Weighted Anderson clusters for the spin-½ Heisenberg diamond chain with bonds between its nodes

Each cell n ∈ ℤ has spins aₙ, bₙ and cₙ of length ½ (ħ = 1), and

H = Σₙ [aₙ·bₙ + aₙ·cₙ + bₙ·aₙ₊₁ + cₙ·aₙ₊₁ + 0.5 bₙ·cₙ + aₙ·aₙ₊₁].

Bound the ground-state energy per cell, e, by sharing each coupling among its copies in a finite cluster, equally and then optimally.

Gaps come from the printed, rounded bounds.

If the translates of K add up to H, then e is at least K's lowest level. All bounds are verified and rounded outwards. On the consecutive sites a₁, b₁, c₁, a₂ (written a₁…a₂), equal shares give

K = a₁·b₁ + a₁·c₁ + b₁·a₂ + c₁·a₂ + (1/2) b₁·c₁ + a₁·a₂.

For total spin 0, with a₁ + b₁ of length 0 or 1, the matrix is [[−3/2, −√3/8], [−√3/8, −5/4]]. The sectors of K begin at −1.625 for total spin 0 (2 multiplets), −0.625 for 1 (3) and 1.375 for 2 (1). So e ≥ −1.625.

On a₁…b₂, equal shares give

K = (1/2) (a₁·b₁ + a₂·b₂ + b₁·c₁) + a₁·c₁ + b₁·a₂ + c₁·a₂ + a₁·a₂.

The sectors of K begin at −(9 + 2√3)/8 ≈ −1.55801 for total spin ½ (5 multiplets), −0.843 for 3/2 (4) and 1.375 for 5/2 (1). So e ≥ −1.559.

The lowest multiplet has ⟨a₁·b₁⟩ = 0.00 and ⟨a₂·b₂⟩ = −0.25. To first order, moving part of a positive coupling to a copy with a higher mean raises the level. Optimizing and rounding gives

K = (2/3) a₁·b₁ + (1/3) a₂·b₂ + a₁·c₁ + b₁·a₂ + c₁·a₂ + 0.5 b₁·c₁ + a₁·a₂.

The sectors of K begin at −(7 + 2√7)/8 ≈ −1.5364 for total spin ½, −0.763 for 3/2 and 1.375 for 5/2. So e ≥ −1.537.

Matrix-product states of bond dimension χ give e ≤ −1.086 (χ = 2), −1.1645 (χ = 4) and −1.1685 (χ = 8 to 48). For 13 of the 28 clusters tried, picked by their results, the table has the lower bound with equal shares, that level's total spin, and the bound with optimized shares. A gap is the distance to −1.1685 as a fraction of |e| ≈ 1.1685.

cluster | spins | states | equal shares | total spin | gap | optimized | gap | time
a₁…a₂ | 4 | 16 | −1.625 | 0 | 39% | −1.625 | 39% | 0.01 s
a₁…b₂ | 5 | 32 | −1.559 | ½ | 33% | −1.537 | 32% | 0.01 s
a₁…c₂ | 6 | 64 | −1.375 | 0 | 18% | −1.212 | 3.7% | 0.01 s
a₁…a₃ | 7 | 128 | −1.375 | ½ | 18% | −1.1766 | 0.69% | 0.04 s
a₁…b₃ | 8 | 256 | −1.348 | 1 | 15% | −1.1757 | 0.62% | 0.1 s
a₁…c₃ | 9 | 512 | −1.291 | ½ | 10% | −1.1742 | 0.49% | 0.1 s
a₁…a₄ | 10 | 1024 | −1.305 | 1 | 12% | −1.1708 | 0.20% | 0.3 s
a₁…b₄ | 11 | 2048 | −1.285 | 3/2 | 10% | −1.1708 | 0.20% | 1 s
b₁…c₄ | 11 | 2048 | −1.218 | 5/2 | 4.2% | −1.1741 | 0.48% | 2 s
c₁…a₅ | 11 | 2048 | −1.285 | 3/2 | 10% | −1.1708 | 0.20% | 1 s
a₁…c₄ | 12 | 4096 | −1.251 | 1 | 7.1% | −1.1707 | 0.19% | 4 s
a₁…a₅ | 13 | 8192 | −1.271 | 3/2 | 8.8% | −1.1698 | 0.11% | 7 s
a₁…b₅ | 14 | 16384 | −1.255 | 2 | 7.4% | −1.1698 | 0.11% | 120 s

So −1.1698 ≤ e ≤ −1.1685. The lower bound comes from the row a₁…a₅, by a separate certificate that is not printed. Optimized, a₁…c₂ already beats the −1.218 of eleven spins with equal shares. The cluster b₁…c₄, which cuts a₁·b₁, a₁·c₁, a₁·a₂ on the left and b₄·a₅, c₄·a₅, a₄·a₅ on the right, leaves an optimized gap of 0.0056, which is 2.4 times the 0.0023 of c₁…a₅, which cuts a₁·c₁, b₁·a₂, b₁·c₁, a₁·a₂ on the left and a₅·b₅, a₅·c₅, a₅·a₆ on the right. On c₁…a₅ optimizing gains 0.1142. With the rest kept equal, reweighting aₙ·bₙ, aₙ·cₙ, bₙ·aₙ₊₁, cₙ·aₙ₊₁ and aₙ·aₙ₊₁ alone recovers over 99.9% of the unrounded gain; bₙ·cₙ alone, 2% (separate gains need not add up).

On a₁…a₅, the rounded shares below, listed from left to right, prove e ≥ −1.1753. This cluster's −1.1698 in the table above uses the shares before rounding. At the optimum, some state of the lowest level gives all copies of a term one mean. The means are uncertified.

term | copies' means at equal shares | new shares | common mean at the optimum | trial state
aₙ·bₙ | −0.50, −0.35, −0.35, −0.34 | 0.05, 0.31, 0.4, 0.24 | −0.356 | −0.356
aₙ·cₙ | −0.50, −0.35, −0.35, −0.34 | 0.05, 0.31, 0.4, 0.24 | −0.356 | −0.356
bₙ·aₙ₊₁ | −0.34, −0.35, −0.35, −0.50 | 0.24, 0.4, 0.31, 0.05 | −0.356 | −0.356
cₙ·aₙ₊₁ | −0.34, −0.35, −0.35, −0.50 | 0.24, 0.4, 0.31, 0.05 | −0.356 | −0.356
bₙ·cₙ | 0.25, 0.25, 0.25, 0.25 | 0.1, 0.25, 0.26, −0.11 | 0.250 | 0.250
aₙ·aₙ₊₁ | 0.17, 0.12, 0.12, 0.17 | 0.16, 0.34, 0.34, 0.16 | 0.130 | 0.129

Periodic rings have the uncertified energies per cell −1.1664 for 3 cells (above [−1.1698, −1.1685]), −1.1687 for 4 (inside) and −1.168579 for 5 (inside).

With coupling J on aₙ·bₙ, aₙ·cₙ, bₙ·aₙ₊₁, cₙ·aₙ₊₁ and aₙ·aₙ₊₁, the cluster a₁…b₂ has these rounded best shares. The upper bounds use χ ≤ 16.

J | equal-share bound | shares of aₙ·bₙ | e ≥ | e ≤
0.25 | −0.587 | 0.25, 0 | −0.5625 | −0.485
0.5 | −0.842 | 0.5, 0 | −0.75 | −0.596
1.5 | −2.351 | 0.9, 0.6 | −2.340 | −1.815
2 | −3.153 | 1.1, 0.9 | −3.147 | −2.462